Twelve impenetrable particles of unequal masses

Point particles of masses 3, 3, 6, 3, 6, 2, 6, 6, 6, 6, 2 and 6 keep that order in a hard box of length 1. H = −Σ(1/mᵢ)∂ᵢ², and ψ vanishes at every contact, so this is a billiard in a 12-simplex. Bound its ground energy E, in units of π².

Bounds are rounded outwards (lower ones down, upper ones up). Percentages come from the printed bounds.

Equal masses m are free fermions with E = 650/m, and adding mass lowers E, so 325/3 ≤ E ≤ 325.

Let s₀, …, s₁₂ be the gaps. Their product φ is positive, and its local energy Hφ/φ, whose minimum is a lower bound (Barta), is 2/(3s₀s₁) + 2/(3s₁s₂) + 1/(3s₂s₃) + 2/(3s₃s₄) + 1/(3s₄s₅) + 1/(s₅s₆) + 1/(3s₆s₇) + 1/(3s₇s₈) + 1/(3s₈s₉) + 1/(3s₉s₁₀) + 1/(s₁₀s₁₁) + 1/(3s₁₁s₁₂). Apply AM–GM with the weights (7, 6, 4, 7, 3, 8, 4, 5, 5, 4, 7, 5)/65. The resulting monomial is least at s = (7, 13, 10, 11, 10, 11, 12, 9, 10, 9, 11, 12, 5)/130, so π²E ≥ 8×65³/(5⁵·7⁷·9¹⁸·10³⁰·11³³·12²⁴·13¹³·14⁷·16⁸·18⁹·21¹⁴·24¹²·30¹⁵)^(1/65), or E ≥ 100.2.

Dropping the kinetic energy of every (k + 1)-th particle turns it into a wall that may stand anywhere. A block between walls costs e/length², and by Hölder the blocks together cost at least (Σ∛e)³. Unequal blocks are triangles and tetrahedra, certified by finite elements. Their e and all cube roots are rounded down.

k | frozen particles | blocks' masses and e | cost
1 | 1, 3, 5, 7, 9, 11 | (3) 1/3; (3) 1/3; (2) 1/2; (6) 1/6; (6) 1/6; (6) 1/6 | (0.693 + 0.693 + 0.793 + 0.550 + 0.550 + 0.550)³ ≥ 56.13
1 | 2, 4, 6, 8, 10, 12 | (3) 1/3; (6) 1/6; (6) 1/6; (6) 1/6; (6) 1/6; (2) 1/2 | (0.693 + 0.550 + 0.550 + 0.550 + 0.550 + 0.793)³ ≥ 50.08
2 | 1, 4, 7, 10 | (3, 6) 1.214; (6, 2) 1.555; (6, 6) 5/6; (2, 6) 1.555 | (1.066 + 1.158 + 0.941 + 1.158)³ ≥ 80.78
2 | 2, 5, 8, 11 | (3) 1/3; (6, 3) 1.214; (2, 6) 1.555; (6, 6) 5/6; (6) 1/6 | (0.693 + 1.066 + 1.158 + 0.941 + 0.550)³ ≥ 85.64
2 | 3, 6, 9, 12 | (3, 3) 5/3; (3, 6) 1.214; (6, 6) 5/6; (6, 2) 1.555 | (1.185 + 1.066 + 0.941 + 1.158)³ ≥ 82.31
3 | 1, 5, 9 | (3, 6, 3) 3.907; (2, 6, 6) 3.665; (6, 2, 6) 3.514 | (1.575 + 1.541 + 1.520)³ ≥ 99.63
3 | 2, 6, 10 | (3) 1/3; (6, 3, 6) 2.964; (6, 6, 6) 7/3; (2, 6) 1.555 | (0.693 + 1.436 + 1.326 + 1.158)³ ≥ 98.16
3 | 3, 7, 11 | (3, 3) 5/3; (3, 6, 2) 4.622; (6, 6, 6) 7/3; (6) 1/6 | (1.185 + 1.665 + 1.326 + 0.550)³ ≥ 105.5
3 | 4, 8, 12 | (3, 3, 6) 3.752; (6, 2, 6) 3.514; (6, 6, 2) 3.665 | (1.553 + 1.520 + 1.541)³ ≥ 98.22

Each particle moves in k of its k + 1 rows, so E ≥ 56.13 + 50.08 ≥ 106.2, E ≥ (80.78 + 85.64 + 82.31)/2 ≥ 124.3 and E ≥ (99.63 + 98.16 + 105.5 + 98.22)/3 ≥ 133.8. From above, try Πsᵃ, with a power a for each gap.

gap | adjacent Σ1/m | a | Σ(1/m)/(2a − 1) | mean s
s₀ | 1/3 | 5/4 | 2/9 | 3.5/49 = 0.071
s₁ | 1/3 + 1/3 = 2/3 | 3/2 | 1/3 | 4/49 = 0.082
s₂ | 1/3 + 1/6 = 1/2 | 3/2 | 1/4 | 4/49 = 0.082
s₃ | 1/6 + 1/3 = 1/2 | 3/2 | 1/4 | 4/49 = 0.082
s₄ | 1/3 + 1/6 = 1/2 | 3/2 | 1/4 | 4/49 = 0.082
s₅ | 1/6 + 1/2 = 2/3 | 3/2 | 1/3 | 4/49 = 0.082
s₆ | 1/2 + 1/6 = 2/3 | 3/2 | 1/3 | 4/49 = 0.082
s₇ | 1/6 + 1/6 = 1/3 | 5/4 | 2/9 | 3.5/49 = 0.071
s₈ | 1/6 + 1/6 = 1/3 | 5/4 | 2/9 | 3.5/49 = 0.071
s₉ | 1/6 + 1/6 = 1/3 | 5/4 | 2/9 | 3.5/49 = 0.071
s₁₀ | 1/6 + 1/2 = 2/3 | 3/2 | 1/3 | 4/49 = 0.082
s₁₁ | 1/2 + 1/6 = 2/3 | 3/2 | 1/3 | 4/49 = 0.082
s₁₂ | 1/6 | 1 | 1/6 | 3/49 = 0.061

With Σ(2a + 1) = 49 and the fourth column's sum, Dirichlet's integral gives π²E ≤ 48×47×(125/36)/4. A polynomial factor improves on it:

degree | terms | E ≤ | excess over 133.8 | time
0 | 1 | 198.5 | 48% | 6 ms
1 | 13 | 196.5 | 47% | 7 ms
2 | 91 | 181.0 | 35% | 20 ms
3 | 455 | 177.4 | 33% | 0.6 s

So 133.8 ≤ E ≤ 177.4, where the lower bound is that of k = 3. The last trial state has the mean gaps (0.069, 0.086, 0.079, 0.079, 0.079, 0.086, 0.086, 0.070, 0.069, 0.069, 0.086, 0.086, 0.056).